Mean-field theory and entanglement in a compass model in a field on a triangle with a tail

Each site has a spin ½ with Pauli matrices X, Y, Z, and a string is a product of these. Is the lowest energy of a product of single-site states also a lower bound on the lowest eigenvalue E₀?
  (a) H = −X₁X₂ − Z₁Z₃ − 3Y₂Y₃ − X₃X₄ − 2Z₁ − Z₂ − Z₃ − 2Z₄
  (b) H = −3Z₁Z₂ − 2X₁X₃ − 2Y₂Y₃ − Z₃Z₄ − Y₁ − Y₂ − Y₃ − Y₄

Bounds are rounded outwards (lower ones down, upper ones up). Percentages come from the rounded numbers as printed.

(a) Such a product, with Bloch vectors (xᵢ, yᵢ, zᵢ), has the energy E = −x₁x₂ − z₁z₃ − 3y₂y₃ − x₃x₄ − 2z₁ − z₂ − z₃ − 2z₄. Each vector has length at most 1, so with one Lagrange multiplier for each site,
  L = 3(x₁² + z₁²) + 3(x₂² + y₂² + z₂²) + 4(x₃² + y₃² + z₃²) + 2(x₄² + z₄²) ≤ 12,
and completing the squares gives
  2E + L + 146/33 = 3(y₂ − y₃)² + y₃² + 2(z₄ − 1)² + (1/2)(−x₃ + 2x₄)² + (7/2)x₃² + (1/3)(3x₁ − x₂)² + (8/3)x₂² + (1/3)(3z₂ − 1)² + (1/3)(3z₁ − z₃ − 2)² + (1/33)(11z₃ − 5)².
So every product of single-site states, and every mixture of them, has E ≥ −(12 + 146/33)/2 = −271/33 ≥ −8.2122.

Now allow entanglement, and start from the state with Z₁ = Z₂ = Z₃ = Z₄ = 1. With c = cos θ and s = sin θ, U = exp(iθG/2) has U†PU = cP + i·sPG if P anticommutes with G. Apply U in turn for
  G = X₂Y₃, c₁ = 21/29, s₁ = 20/29
  G = X₃Y₄, c₂ = 40/41, s₂ = −9/41
  G = Y₁X₂, c₃ = 40/41, s₃ = −9/41
Only products of the fixed strings have nonzero means in the starting state, so ⟨X₁X₂⟩ = −s₃ = 9/41, ⟨Z₁Z₃⟩ = c₁c₂c₃ = 33600/48749, ⟨Y₂Y₃⟩ = s₁c₂c₃ = 32000/48749, ⟨X₃X₄⟩ = −s₂ = 9/41, ⟨Z₁⟩ = c₃ = 40/41, ⟨Z₂⟩ = c₁c₃ = 840/1189, ⟨Z₃⟩ = c₁c₂ = 840/1189, ⟨Z₄⟩ = c₂ = 40/41. This gives ⟨H⟩ = −9/41 − 33600/48749 − 3·(32000/48749) − 9/41 − 2·(40/41) − 840/1189 − 840/1189 − 2·(40/41) ≤ −8.4129. That is 2.4% deeper than the bound on products. So mean-field theory gives no lower bound, and every ground state is entangled.

On any set of mutually anticommuting strings P, Σ⟨P⟩² ≤ 1, because the operator Σ⟨P⟩P has the mean Σ⟨P⟩² and squares to that same number. These inequalities can be added with weights. The weighted sets
  3 × {X₁X₂, Z₁}
  1 × {X₁X₂, Z₁Z₃, Y₂Y₃}
  2 × {X₁X₂, Y₂Y₃, Z₂}
  1 × {Z₁Z₃, Y₂Y₃, X₃X₄}
  2 × {Y₂Y₃, X₃X₄, Z₃}
  3 × {X₃X₄, Z₄}
add up to 6⟨X₁X₂⟩² + 2⟨Z₁Z₃⟩² + 6⟨Y₂Y₃⟩² + 6⟨X₃X₄⟩² + 3⟨Z₁⟩² + 2⟨Z₂⟩² + 2⟨Z₃⟩² + 3⟨Z₄⟩² ≤ 12. By Cauchy–Schwarz, with each squared coupling divided by its coefficient in that sum,
  ⟨H⟩² ≤ 12·(1/6 + 1/2 + 9/6 + 1/6 + 4/3 + 1/2 + 1/2 + 4/3) = 72,
so all states have ⟨H⟩ ≥ −6√2 ≥ −8.4853.

Hence −8.4853 ≤ E₀ ≤ −8.4129, a gap of 0.86% of the trial energy's depth below the spectrum's mean (at 0). Numerically (uncertified) E₀ ≈ −8.4295, so the lower bound has 77% of the slack.

(b) Here E = −3z₁z₂ − 2x₁x₃ − 2y₂y₃ − z₃z₄ − y₁ − y₂ − y₃ − y₄. With
  L = 3(x₁² + y₁² + z₁²) + 5(y₂² + z₂²) + 3(x₃² + y₃² + z₃²) + (y₄² + z₄²) ≤ 12,
we have
  2E + L + 80/33 = (y₄ − 1)² + 3(z₁ − z₂)² + 2z₂² + (−z₃ + z₄)² + 2z₃² + (1/3)(3x₁ − 2x₃)² + (5/3)x₃² + (1/3)(3y₁ − 1)² + (1/3)(−2y₂ + 3y₃ − 1)² + (1/33)(11y₂ − 5)².
So every product of single-site states has E ≥ −(12 + 80/33)/2 = −238/33 ≥ −7.2122.

Now allow entanglement, and start from the state with Y₁ = Y₂ = Y₃ = Y₄ = 1. Apply U in turn for
  G = X₁Z₂, c₁ = 4/5, s₁ = −3/5
  G = X₁Z₃, c₂ = 12/13, s₂ = 5/13
  G = X₃Z₄, c₃ = 24/25, s₃ = −7/25
Then ⟨Z₁Z₂⟩ = −s₁c₂ = 36/65, ⟨X₁X₃⟩ = s₂ = 5/13, ⟨Y₂Y₃⟩ = c₁c₂c₃ = 1152/1625, ⟨Z₃Z₄⟩ = −c₂s₃ = 84/325, ⟨Y₁⟩ = c₁c₂ = 48/65, ⟨Y₂⟩ = c₁ = 4/5, ⟨Y₃⟩ = c₂c₃ = 288/325, ⟨Y₄⟩ = c₃ = 24/25. This gives ⟨H⟩ = −3·(36/65) − 2·(5/13) − 2·(1152/1625) − 84/325 − 48/65 − 4/5 − 288/325 − 24/25 ≤ −7.4916. That is 3.9% deeper than the bound on products, so the ground state is entangled.

The weighted sets
  3 × {Z₁Z₂, Y₂}
  4 × {Z₁Z₂, X₁X₃, Y₁}
  7 × {Z₁Z₂, X₁X₃, Y₂Y₃}
  3 × {X₁X₃, Z₃Z₄, Y₃}
  3 × {Z₃Z₄, Y₄}
add up to 14⟨Z₁Z₂⟩² + 14⟨X₁X₃⟩² + 7⟨Y₂Y₃⟩² + 6⟨Z₃Z₄⟩² + 4⟨Y₁⟩² + 3⟨Y₂⟩² + 3⟨Y₃⟩² + 3⟨Y₄⟩² ≤ 20. By Cauchy–Schwarz,
  ⟨H⟩² ≤ 20·(9/14 + 4/14 + 4/7 + 1/6 + 1/4 + 1/3 + 1/3 + 1/3) = 175/3,
so all states have ⟨H⟩ ≥ −5√21/3 ≥ −7.6377.

Hence −7.6377 ≤ E₀ ≤ −7.4916, a gap of 2.0% of the trial energy's depth below the spectrum's mean (at 0). Numerically E₀ ≈ −7.5199, so the lower bound has 81% of the slack.